Closing an energy window from both sides: 6 electrons in 6 orbitals of the molecule C=CC=NC with its C2–C3–N–C5 dihedral at 92°

The molecule C₄H₇N (SMILES C=CC=NC, with its heavy atoms numbered from the left), turned about its C3–N bond so that the dihedral C2–C3–N–C5 is 92° (from 180°). Bond lengths in Å: C1–C2 1.33; C3–N 1.26; C2–H8 1.08. We keep 6 electrons in 6 delocalized RHF/6-31G orbitals, named by their main parts, and freeze the other 32. Filled in the mean field: 1 = σ(C2–H8), 2 = [sp(C3) − sp(N)] + π(C1–C2), 3 = [sp(C3) − sp(N)] − π(C1–C2). Empty: 4 = π*(C1–C2) − π*(C3–N), 5 = π*(C1–C2) + π*(C3–N), 6 = σ*(C2–H8).

H = Σ h_pq E_pq + ½ Σ (pq|rs)(E_pq E_rs − δ_qr E_ps), where E_pq = a_p†a_q + b_p†b_q, and a and b annihilate up and down electrons. Our bounds are for this finite model, defined by these rounded integrals, with h_pq = h_qp, (pq|rs) = (qp|rs) = (rs|pq) and all others zero. Repulsion integrals under 10 were replaced by their mean field. All energies are in millihartree.
h11 = −2544, h22 = −1941, h33 = −1906, h44 = −1636, h55 = −1622, h66 = −1619, h12 = 11, h16 = −171, h23 = 83, h24 = 115, h25 = 92, h34 = −163, h35 = −211, h45 = −61
(11|11) = 691, (11|22) = 254, (11|33) = 337, (11|44) = 294, (11|55) = 356, (11|66) = 646, (22|22) = 444, (22|33) = 289, (22|44) = 335, (22|55) = 355, (22|66) = 250, (33|33) = 370, (33|44) = 345, (33|55) = 346, (33|66) = 334, (44|44) = 368, (44|55) = 368, (44|66) = 293, (55|55) = 416, (55|66) = 354, (66|66) = 653
(13|13) = 15, (15|15) = 19, (16|16) = 159, (23|23) = 93, (24|24) = 73, (25|25) = 64, (34|34) = 89, (35|35) = 66, (36|36) = 10, (45|45) = 129, (56|56) = 14
(11|12) = −21, (11|23) = −66, (11|24) = −47, (11|25) = −35, (11|34) = 43, (11|35) = 96, (11|45) = 71, (22|12) = 10, (22|16) = 29, (22|23) = 93, (22|24) = 25, (22|25) = −18, (22|34) = 74, (22|45) = −100, (33|16) = 62, (33|23) = −43, (33|25) = −19, (33|34) = −17, (33|35) = 19, (33|45) = 61, (44|16) = 49, (44|34) = −12, (55|16) = 72, (55|23) = −15, (55|24) = −44, (55|25) = 16, (55|34) = 28, (55|35) = 45, (55|45) = −14, (66|12) = −19, (66|23) = −67, (66|24) = −47, (66|25) = −33, (66|34) = 41, (66|35) = 94, (66|45) = 72
(13|14) = 10, (13|15) = 16, (13|36) = 10, (13|56) = 12, (14|15) = 12, (15|36) = 11, (15|56) = 14, (16|23) = −26, (16|24) = −18, (16|25) = −10, (16|34) = 12, (16|35) = 33, (16|45) = 28, (23|24) = 45, (23|25) = −17, (23|34) = 45, (23|35) = −34, (23|45) = −86, (24|25) = −44, (24|35) = −48, (25|34) = −35, (25|45) = −21, (34|35) = 37, (34|45) = −57, (35|45) = 16, (36|56) = 11

We want a narrow window on the energy E of the lowest singlet. Is the lower bound or the trial state more at fault? The variational 2-RDM (two-electron reduced density matrix) lower bound, or bootstrap, is a semidefinite program. Its unknowns are the one- and two-body moments (expectation values), and it minimizes ⟨H⟩ under conditions that the true state meets. The moments that it finds, the minimizer, need not be those of any state. They can be taken real, and averaged over spin rotations. We start with the sum rules ⟨N⟩ = 6, ⟨E_pq N⟩ = 6⟨E_pq⟩ and ⟨S²⟩ = 0, and with ⟨O†O⟩ ≥ 0 for every O that removes two electrons (the P condition), adds two (Q) or moves one (G). At each step we try further conditions, going on to larger ones, up to a limit, if none gains much. We shortlist them by their results, and from that list keep the cheapest that gains at least two thirds as much as the best. We then try some larger trial states, and take the smallest that would gain more than that condition did. As if full CI were out of reach, we allow at most 148 coefficients.

For orbital 1, say, α1 = a1†a1, β1 = b1†b1, α1′ = 1 − α1, n1 = E11, m1 = 2 − n1, S1 is its spin, and z1, s1 and d1 project on zero, single and double occupation. A configuration lists the number of electrons in each orbital. The upper bound comes from a cheap configuration-interaction (CI) trial state, here CI in the configurations 222000, 022002, 220200, 211110 and 202200, at −8014.630. Its main configurations, with their weights rounded down, are 222000 95.5%, 220200 2.1%, 211110 1.1%, 022002 0.71%, 202200 0.49%. We start from the minimizer's likeliest configuration, and add others, now and later, in order of their gains in perturbation theory. Numbers are computed in floating point unless they are called proved. Proved bounds are rounded outwards. Unproved energies and gains can be off by 1 in their last digit, as we round them so that they add up. Working uses the printed numbers, an expectation value given without working uses the unrounded moments, and a 0 may be a small number rounded.

Step 1. P, Q and G give −8042.207, which leaves a gap of 27.577. We show a few of the moments, rounded, in units of 10⁻⁴. We mostly pick ones that differ a lot from the trial state's, or that a test below depends on.
moment | meaning | trial state | minimizer
m2 | holes in orbital 2 | 212 | 506
n5 | electrons in orbital 5 | 113 | 487
z2 | orbital 2 empty | 50 | 208
S2·S4 | spin correlation of orbital 2 and orbital 4 | −29 | −63
S2·S5 | spin correlation of orbital 2 and orbital 5 | 21 | 39
E52² | a pair from orbital 2 to orbital 5 | 0 | −1612
E53² | a pair from orbital 3 to orbital 5 | 0 | −1412
Against the trial state, the minimizer changes the terms of H that move no electrons by +35.16. Among the others, it saves most on moving a pair from orbital 2 to orbital 5 (−10.31), then a pair from orbital 3 to orbital 5 (−9.32), then two electrons from orbital 2 to orbitals 4 and 5 (−9.15).
With K = n4 + n5 + n6 electrons excited, ⟨K(K − 1)⟩/⟨K⟩ would be 1 for double excitations alone. It is 1.00 in the trial state and 1.65 in the minimizer, whose excitations come in larger bunches.

Erdahl's T1 condition is ⟨O†O + OO†⟩ ≥ 0 for any sum O of products of three annihilators. The three-body terms cancel. T2 is like T1, but for products of a creator followed by two annihilators. The negative eigenvalues of the whole T1 matrix, over spin orbitals, add up to −1569 in those units, with most weight on products of the orbitals 345 (8%), 125 (8%), 245 (7%) and 346 (7%). Those of T2 add up to −7439, led by 3†24 (3%), 1†34 (3%), 4†15 (2%) and 4†16 (2%).

To find the numbered tests, we scan thousands of simple inequalities at the minimizer, and pick a few that it breaks, favouring short ones with a large estimated gain.

(1) The spin of orbital 2 can't pair fully with orbitals 3 and 4 at once. They have spin j ≤ 1, and its product with a spin ½ is at least −(j + 1)/2. So S2·(S3 + S4) ≥ −s2.
⟨s2 + S2·S3 + S2·S4⟩ = 90 + (−48) + (−63) = −21, which is impossible. The trial state gives 7.1.

(2) The spin of orbital 5 can couple to orbital 2 only while that holds one electron, and S2·S5 is −¾ in a singlet and ¼ in a triplet. So S2·S5 ≤ ¼ s2.
⟨¼ s2 − S2·S5⟩ = ¼(90) − 39 = −16.5, which is impossible. The trial state gives 7.1. Mixing in 16.5/23.6 ≈ 70% of the trial state would repair it, so alone it can close at most that much of the gap.

T2′ extends T2 by letting each of its two squares add its own single annihilators, on any of the same orbitals, to O. Braces limit O to some orbitals. Three sets in braces give the orbitals for each of O's three factors. Doublet or quartet limits O to that spin. We can ask that a few orbitals have a positive reduced density matrix, with only the electron numbers and spins that the other orbitals can complete. Its higher moments are new unknowns, shared with any other condition on those orbitals.
A condition's cost is its number of Lagrange multipliers: one for an equation or inequality, and r(r + 1)/2 for each spin block with r rows, which makes 2034 for P, Q and G. Its least eigenvalue is that of its matrix at the current minimizer, in the moments' units, with a row for each distinct product of operators. Its gain is the rise in the bound when we add it and solve again. A density matrix has a row for each allowed state. Higher moments are chosen to make the least eigenvalue as large as possible, even where kept conditions share them.
To search for good orbitals for a type of condition, we estimate the gains of many choices, solve with up to three of the most promising, and list the best. Other candidates may just take the orbitals of a numbered test. In all we solve with 13 conditions, and list 7.
condition | cost | least eigenvalue | gain
(2) alone | 1 | – | 0.084
density matrix of {2,5} | 15 | −12 | 0.176
(1) for every choice of orbitals | 60 | – | 0.098
quartet T2 on {2,3,4,5}†{2,5}{4,5} | 78 | −33 | 0.729
T2′ on {2,5} | 81 | −37 | 0.119
density matrix of {2,3,4} | 105 | −3.8 | 0.765
quartet T1 | 210 | −18 | 0.296
We keep quartet T2 on {2,3,4,5}†{2,5}{4,5}, and the gap falls to 26.848.

We can also lower the upper bound. The trial state has 6 coefficients, one for each spin-adapted configuration, and we try some with more.
trial state | coefficients | fall in energy
the same CI with 220110 and 202020 added | 8 | 8.192
the same CI with 220110, 202020, 220020, 202110, 121011, 112101, 020202 and 200220 added | 16 | 19.705
CISD (up to two electrons moved from 222000) | 55 | 20.189
multireference CISD (up to two electrons moved from 222000 or 220200) | 85 | 21.908
We move to the same CI with 220110 and 202020 added, at −8022.822, and the gap falls to 18.656.

Step 2.
moment | meaning | trial state | minimizer
m2 | holes in orbital 2 | 257 | 501
n5 | electrons in orbital 5 | 228 | 463
z1 | σ(C2–H8) empty | 70 | 98
m1n6 | holes in σ(C2–H8) times electrons in σ*(C2–H8) | 281 | 380
E42E52 | electrons from orbital 2 to orbital 4 and from orbital 2 to orbital 5 | 0 | 1028
⟨K(K − 1)⟩/⟨K⟩ is 1.51, against 1.00 in the trial state.

The negative eigenvalues of T1 add up to −1293, led by 125 (8%), 346 (8%), 136 (8%) and 345 (7%). Those of T2 add up to −5636, led by 4†16 (4%), 1†34 (3%), 4†15 (3%) and 1†16 (3%).

(3) This tests the amplitude for moving two electrons from σ(C2–H8) and orbital 5 to orbital 3 and σ*(C2–H8) with the T2 operators u = b1†a1a6 and v = b3†a1a5, writing (u,v) for ⟨u†v + vu†⟩.
(u,u) = ⟨α1β1′α6 + α1′β1α6′⟩ = ⟨α1′ − α1′β1′ − α1′α6 + β1′α6⟩ = 99 − 98 − 97 + 93 = −3, which is already impossible
(v,v) = ⟨α1β3′α5 + α1′β3α5′⟩ = ⟨α1′ − α1′β3′ − α1′α5 + β3′α5⟩ = 99 − 43 − 45 + 113 = 124
(u,v) = ⟨−a6†b3†b1a5⟩ = 39
For O = 5u − v, (O,O) = 25(−3) + 124 − 10(39) = −341, which is impossible. The trial state gives 112. So alone it can close at most 341/453 ≈ 75% of the gap.

(4) X = α1′ + β1′ + α4 − α6 − β6 takes integer values, so X(X − 1) ≥ 0.
⟨½X(X − 1)⟩ = ⟨α6 + β6 + α1′β1′ + α1′α4 + β1′α4 − α1′α6 − β1′α6 − α1′β6 − β1′β6 − α4α6 − α4β6 + α6β6⟩ = 97 + 97 + 98 + 21 + 24 − 97 − 93 − 93 − 97 − 32 − 39 + 88 = −26, which is impossible. The trial state gives 0.

We solve with 15 conditions, and list 9.
condition | cost | least eigenvalue | gain
(3) alone | 1 | – | 0.237
T1 on {1,5,6} | 37 | −9.7 | 0.174
T2 on {1,3}†{1}{5,6} | 46 | −16 | 0.335
(4) for every choice of orbitals | 60 | – | 0.136
T2′ on {3,6} | 81 | −14 | 0.026
density matrix of {2,3,4} | 105 | −1.2 | 0.334
density matrix of {1,4,6} | 105 | −1.5 | 0.238
T2 on {1,3,5}†{1,6}{1,3,6} | 345 | −23 | 0.684
quartet T2 on {1,2,3,4,6}†{1,5,6}{3,5,6} | 465 | −29 | 1.032
We keep quartet T2 on {1,2,3,4,6}†{1,5,6}{3,5,6}, and the gap falls to 17.624.

trial state | coefficients | fall in energy
the same CI with 202110, 220020, 121011 and 200220 added | 13 | 10.703
the same CI with 202110, 220020, 121011, 200220, 020202, 112101, 211020 and 221100 added | 18 | 11.991
multireference CISD (up to two electrons moved from 222000 or 220200) | 85 | 13.716
CI with at most two singly occupied orbitals | 110 | −0.457
We move to the same CI with 202110, 220020, 121011 and 200220 added, at −8033.525, and the gap falls to 6.921.

Step 3.
moment | meaning | trial state | minimizer
d6 | σ*(C2–H8) doubly occupied | 68 | 79
m1m3 | holes in σ(C2–H8) times holes in orbital 3 | 10 | 172
m1n4 | holes in σ(C2–H8) times electrons in orbital 4 | 0 | 156
m1n6 | holes in σ(C2–H8) times electrons in σ*(C2–H8) | 281 | 360
E43² | a pair from orbital 3 to orbital 4 | −2834 | −3163
Against the trial state, the minimizer changes the terms of H that move no electrons by +12.17. Among the others, it saves most on moving a pair from orbital 3 to orbital 4 (−2.93), then two electrons from σ(C2–H8) and orbital 3 to orbital 5 and σ*(C2–H8) (−2.25), then a pair from σ(C2–H8) to σ*(C2–H8) (−2.08).
⟨K(K − 1)⟩/⟨K⟩ is 1.49, against 1.04 in the trial state.

The negative eigenvalues of T1 add up to −902, led by 345 (8%), 346 (7%), 126 (6%) and 125 (6%). Those of T2 add up to −4125, led by 4†35 (4%), 3†24 (3%), 5†16 (3%) and 1†34 (3%).

(5) X = m1 − n6, or 2 less the electrons in σ(C2–H8) and σ*(C2–H8), takes integer values, so X² ≥ X.
⟨X⟩ = ⟨m1 − n6⟩ = 18
⟨X²⟩ = ⟨m1 + n6 + 2 z1 + 2 d6 − 2 m1n6⟩ = 2
⟨½X(X − 1)⟩ = ½(2) − ½(18) = −8, which is impossible. The trial state gives 0.

(6) This tests the amplitude for moving a pair from orbital 3 to orbital 4 with the T1 operators u = a1b1a6, v = a3b3a6 and w = a4b4a6.
(u,u) = ⟨α1β1α6 + α1′β1′α6′⟩ = ⟨α6 + α1′β1′ − α1′α6 − β1′α6⟩ = 93 + 87 − 92 − 88 = 0
(v,v) = ⟨α3β3α6 + α3′β3′α6′⟩ = ⟨α6 + α3′β3′ − α3′α6 − β3′α6⟩ = 93 + 377 − 34 − 41 = 395
(w,w) = ⟨α4β4α6 + α4′β4′α6′⟩ = ⟨1 − α4 − β4 − α6 + α4β4 + α4α6 + β4α6⟩ = 10000 − 460 − 460 − 93 + 342 + 37 + 33 = 9399
(u,v) = ⟨a3†b3†b1a1⟩ = 32
(u,w) = ⟨a4†b4†b1a1⟩ = 79
(v,w) = ⟨a4†b4†b3a3⟩ = −1581
For O = 17u − 5v − w, (O,O) = 289(0) + 25(395) + 9399 − 170(32) − 34(79) + 10(−1581) = −4662, which is impossible. The trial state gives 4903.

We solve with 14 conditions, and list 9.
condition | cost | least eigenvalue | gain
density matrix of {1,6} | 15 | −0.99 | 0.153
(5) for every choice of orbitals | 15 | – | 0.153
T2′ on {1,6} | 81 | −0.50 | 0.015
quartet T1 | 210 | −14 | 0.113
T1 on {2,3,4,5} | 220 | −29 | 1.076
T1 on {1,3,4,6} | 220 | −15 | 0.339
T2 on {1,3,5}†{1,6}{1,3,6} | 345 | −11 | 0.130
density matrix of {2,3,4,5} | 860 | −1.2 | 1.410
density matrix of {1,3,4,6} | 860 | −0.81 | 0.774
We keep T1 on {2,3,4,5}, and the gap falls to 5.845.

trial state | coefficients | fall in energy
the same CI with 112101 and 020202 added | 16 | 0.810
CI with a fixed number of electrons in each group of orbitals (2 in {1,6}, 2 in {2,5}, 2 in {3,4}) | 37 | −17.105
CISD (up to two electrons moved from 222000) | 55 | 1.294
multireference CISD (up to two electrons moved from 222000 or 220200) | 85 | 3.013
We move to CISD (up to two electrons moved from 222000), at −8034.819, and the gap falls to 4.551.

Step 4.
moment | meaning | trial state | minimizer
m1m2 | holes in σ(C2–H8) times holes in orbital 2 | 4 | 157
m1n4 | holes in σ(C2–H8) times electrons in orbital 4 | 6 | 171
m1n6 | holes in σ(C2–H8) times electrons in σ*(C2–H8) | 281 | 347
E51² | a pair from σ(C2–H8) to orbital 5 | −198 | −461
E61² | a pair from σ(C2–H8) to σ*(C2–H8) | −1576 | −1726
⟨K(K − 1)⟩/⟨K⟩ is 1.42, against 0.98 in the trial state.

The negative eigenvalues of T1 add up to −612, led by 125 (7%), 136 (7%), 126 (7%) and 346 (6%). Those of T2 add up to −2888, led by 6†16 (3%), 1†16 (3%), 5†16 (2%) and 1†34 (2%).

(7) This tests the amplitude for moving a pair from σ(C2–H8) to orbital 5 with the T1 operators u = a1b1a6, v = a2b2a6 and w = a5b5a6.
(u,u) = ⟨α1β1α6 + α1′β1′α6′⟩ = ⟨α6 + α1′β1′ − α1′α6 − β1′α6⟩ = 89 + 86 − 89 − 85 = 1
(v,v) = ⟨α2β2α6 + α2′β2′α6′⟩ = ⟨α6 + α2′β2′ − α2′α6 − β2′α6⟩ = 89 + 167 − 41 − 32 = 183
(w,w) = ⟨α5β5α6 + α5′β5′α6′⟩ = ⟨1 − α5 − β5 − α6 + α5β5 + α5α6 + β5α6⟩ = 10000 − 225 − 225 − 89 + 94 + 25 + 30 = 9610
(u,v) = ⟨a2†b2†b1a1⟩ = −11
(u,w) = ⟨a5†b5†b1a1⟩ = −230
(v,w) = ⟨a5†b5†b2a2⟩ = −676
For O = 20u + 4v + w, (O,O) = 400(1) + 16(183) + 9610 + 160(−11) + 40(−230) + 8(−676) = −3430, which is impossible. The trial state gives 5063. So alone it can close at most 3430/8493 ≈ 40% of the gap.

We solve with 16 conditions, and list 9. From a long list like this one we also drop some at random, but never the best of all.
condition | cost | least eigenvalue | gain
(7) alone | 1 | – | 0.052
(7) with any coefficients | 6 | −8.9 | 0.185
quartet T1 | 210 | −13 | 0.058
T1 on {1,4,5,6} | 220 | −8.9 | 0.364
density matrix of {2,3,4,5} | 860 | −0.18 | 0.334
density matrix of {1,3,5,6} | 860 | −0.80 | 0.874
quartet T2 on {1,2,3,5,6}†{1,4,5,6}{3,4,5,6} | 1275 | −13 | 0.454
all of T1 | 2695 | −32 | 1.091
T2′ on {1,3,5,6}†{1,4,5,6}{1,4,5,6} | 3075 | −14 | 0.511
We keep the density matrix of {1,3,5,6}, and the gap falls to 3.677.

trial state | coefficients | fall in energy
the same CI with 200220, 020202, 011112, 002202, 020112, 020022, 201120 and 002112 added | 64 | 2.299
multireference CISD (up to two electrons moved from 222000 or 220200) | 85 | 1.719
CISDT (up to three electrons moved from 222000) | 120 | 0.390
multireference CISD (up to two electrons moved from 222000, 220200 or 211110) | 137 | 2.251
We move to the same CI with 200220, 020202, 011112, 002202, 020112, 020022, 201120 and 002112 added, at −8037.118, and the gap falls to 1.378.

Step 5.
moment | meaning | trial state | minimizer
z1 | σ(C2–H8) empty | 76 | 82
m1m2 | holes in σ(C2–H8) times holes in orbital 2 | 9 | 118
m1n4 | holes in σ(C2–H8) times electrons in orbital 4 | 19 | 135
E41E13 | electrons from σ(C2–H8) to orbital 4 and from orbital 3 to σ(C2–H8) | 0 | −42
E61E53 | electrons from σ(C2–H8) to σ*(C2–H8) and from orbital 3 to orbital 5 | −497 | −563
Against the trial state, the minimizer changes the terms of H that move no electrons by +3.29. Among the others, it saves most on moving two electrons from σ(C2–H8) and orbital 3 to orbital 5 and σ*(C2–H8) (−0.52), then a pair from orbital 3 to orbital 4 (−0.42), then a pair from σ(C2–H8) to σ*(C2–H8) (−0.41).
⟨K(K − 1)⟩/⟨K⟩ is 1.27, against 1.05 in the trial state.

The negative eigenvalues of T1 add up to −419, led by 136 (9%), 234 (8%), 245 (7%) and 125 (7%). Those of T2 add up to −1760, led by 3†24 (3%), 2†23 (3%), 2†24 (3%) and 4†35 (3%).

(8) This tests the amplitude for moving an electron from orbital 3 to orbital 4 with the T2 operators u = b1†a1a3, v = b1†a1a4 and w = b6†a3a6.
(u,u) = ⟨α1β1′α3 + α1′β1α3′⟩ = ⟨β1′ − α1′β1′ + α1′α3′ − β1′α3′⟩ = 92 − 82 + 9 − 14 = 5
(v,v) = ⟨α1β1′α4 + α1′β1α4′⟩ = ⟨α1′ − α1′β1′ − α1′α4 + β1′α4⟩ = 92 − 82 − 35 + 32 = 7
(w,w) = ⟨α3α6β6′ + α3′α6′β6⟩ = ⟨α6 − α3′α6 + α3′β6 − α6β6⟩ = 87 − 10 + 12 − 77 = 12
(u,v) = ⟨−a4†a3α1′ + a4†a3β1′⟩ = −(−12) + (−4) = 8
(u,w) = ⟨a1†b6†b1a6⟩ = 7
(v,w) = 0
For O = 2u − v − w, (O,O) = 4(5) + 7 + 12 − 4(8) − 4(7) + 2(0) = −21, which is impossible. The trial state gives 10.3.

We solve with 10 conditions, and list 6.
condition | cost | least eigenvalue | gain
T2 on {1,6}†{1,6}{3,4} | 172 | −6.2 | 0.017
T2′ on {1,3,4} | 606 | −3.2 | 0.003
T2 on {1,4,6}†{1,6}{2,3,4} | 837 | −8.1 | 0.026
density matrix of {1,3,4,6} | 860 | −0.47 | 0.152
density matrix of {2,3,4,5} | 860 | −0.17 | 0.262
all of T1 | 2695 | −24 | 0.373
We keep the density matrix of {2,3,4,5}, and the gap falls to 1.116.

trial state | coefficients | fall in energy
the same CI with 210210, 201210 and 002022 added | 67 | 0.294
the same CI with 210210, 201210, 002022, 101211, 120111, 111201, 021102 and 000222 added | 75 | 0.461
We move to the same CI with 210210, 201210 and 002022 added, at −8037.412, and the gap falls to 0.822.

We stop here, at our limit of five steps.

These five additions cost 2483. Leaving out each addition in turn would lose 0.000, 0.059, 0.000, 0.802 and 0.262. So T1 on {2,3,4,5}, for one, could now be dropped. For comparison, with the last trial state, P, Q and G would leave 0.902 with all of T1 at a cost of 2695, or 0.357 with all of T2′ at a cost of 30201.

For the conditions that we kept, the Lagrange multipliers write H as a constant plus terms with nonnegative expectation values (a sum-of-squares certificate, too long to print). Rounding them and the trial state, checking in exact arithmetic and rounding the result outwards proves −8038.234 ≤ E ≤ −8037.412.
Evaluating the certificate in the trial state shows where the remaining gap is, rounded so as to add up: 0.050 in P, 0.079 in Q, 0.463 in G, 0.029 in quartet T2 on {1,2,3,4,6}†{1,5,6}{3,5,6}, 0.112 in the density matrix of {1,3,5,6} and 0.089 in the density matrix of {2,3,4,5}. The other conditions have under 0.001 each. Full CI, which is affordable here, gives −8037.719, so 0.307 of the gap is the trial state's own error.